Thermal correlation of the spin-½ anisotropic XY antiferromagnet in a field on the branched chain at T = 6

The infinite branched chain has sites A, B and C in each cell (x). With a bare letter meaning cell 0, the bonds of type 1 are the translates of A–C and A–C(−1); those of type 2 are the translates of A–B. Each site has Pauli matrices X, Y, Z, and H is the sum of 2 XᵢXⱼ + YᵢYⱼ over bonds of type 1, (1/2) XᵢXⱼ + (1/4) YᵢYⱼ over bonds of type 2 and −2 Zᵢ over sites. Bound ⟨X₁X₂⟩, where spin 1 is on A and spin 2 is on C, in any equilibrium state at temperature T = 6 that has all of H's symmetries.

Bounds are rounded outwards (lower ones down, upper ones up), unless marked "about". Gaps come from the printed numbers.

In equilibrium no local operator a can lower the free energy, which gives the energy–entropy balance ⟨a†[H,a]⟩/T ≥ ⟨a†a⟩ ln(⟨a†a⟩/⟨aa†⟩). The right side is convex, and so at least its tangent (1 + t)⟨a†a⟩ − c⟨aa†⟩ whenever c ≥ eᵗ.

Number the nearby sites 3 = C(−1), 4 = B, 5 = A(1). Then [H, X₁] = −2iZ₁Y₂ − 2iZ₁Y₃ − (1/2)iZ₁Y₄ − 4iY₁ and [H, Z₁] = −4iY₁X₂ + 2iX₁Y₂ − 4iY₁X₃ + 2iX₁Y₃ − iY₁X₄ + (1/2)iX₁Y₄, and so on. Symmetry, with complex conjugation, reduces the averages needed below to m₁ = ⟨X₁X₂⟩, m₂ = ⟨Z₂⟩, m₃ = ⟨Y₁Y₂⟩, m₄ = ⟨Z₁⟩, m₅ = ⟨X₁X₅⟩ and m₆ = ⟨Y₁Y₄⟩. Each inequality is scaled to whole numbers.

For a lower bound:
a = −iY₂ + X₁Z₂ has ⟨a†a⟩ = 2 − 2m₁, ⟨aa†⟩ = 2 + 2m₁ and ⟨a†[H,a]⟩ = 8 − 16m₁ + 4m₂ − 4m₃ + 4m₄ + 8m₅ − (1/2)m₆, and with t = 3/2, c = 9/2 gives 64 + 136m₁ + 8m₂ − 8m₃ + 8m₄ + 16m₅ − m₆ ≥ 0.
As no m exceeds 1 in size, m₁ ≥ −105/136, about −0.772.

For an upper bound:
a = −iY₂ has ⟨a†a⟩ = 1, ⟨aa†⟩ = 1 and ⟨a†[H,a]⟩ = −8m₁ + 4m₂, and with t = 0, c = 1 gives −2m₁ + m₂ ≥ 0.
a = X₂ − iY₂ has ⟨a†a⟩ = 2 + 2m₂, ⟨aa†⟩ = 2 − 2m₂ and ⟨a†[H,a]⟩ = 8 − 8m₁ + 8m₂ − 4m₃, and with t = 1, c = 11/4 gives 17 − 8m₁ − 49m₂ − 4m₃ ≥ 0.
Added with weights 49, 1, these make 17 − 106m₁ − 4m₃ ≥ 0. As no m exceeds 1 in size, m₁ ≤ 21/106, about 0.198.

Imposing this for every a on k connected sites, at 12 equally spaced t up to ±1.375, with stationarity and positive density matrices on k + 1 sites, is a semidefinite program. Gaps are relative to the size of a 14-site cluster's uncertified −0.29.
k | shapes of k sites | unknown averages | m₁ ≥ | m₁ ≤ | gap | time
1 | 3 | 9 | −1.000 | 0.166 | 402% | 0.4 s
2 | 2 | 35 | −0.540 | −0.108 | 149% | 0.3 s
3 | 3 | 131 | −0.398 | −0.214 | 63% | 5 s

At k = 3, the range is [−0.845, 0.845] without the balance inequalities, [−0.778, −0.209] with only the negative t, [−0.399, −0.169] with only the positive t, and [−0.408, −0.211] with four t up to ±1.125. Leaving out stationarity gives [−0.408, −0.199]. At other temperatures, with the t spaced to suit, it is [−0.088, −0.077] at T = 24, [−0.187, −0.139] at T = 12, [−0.685, −0.257] at T = 3 and [−0.820, −0.265] at T = 3/2.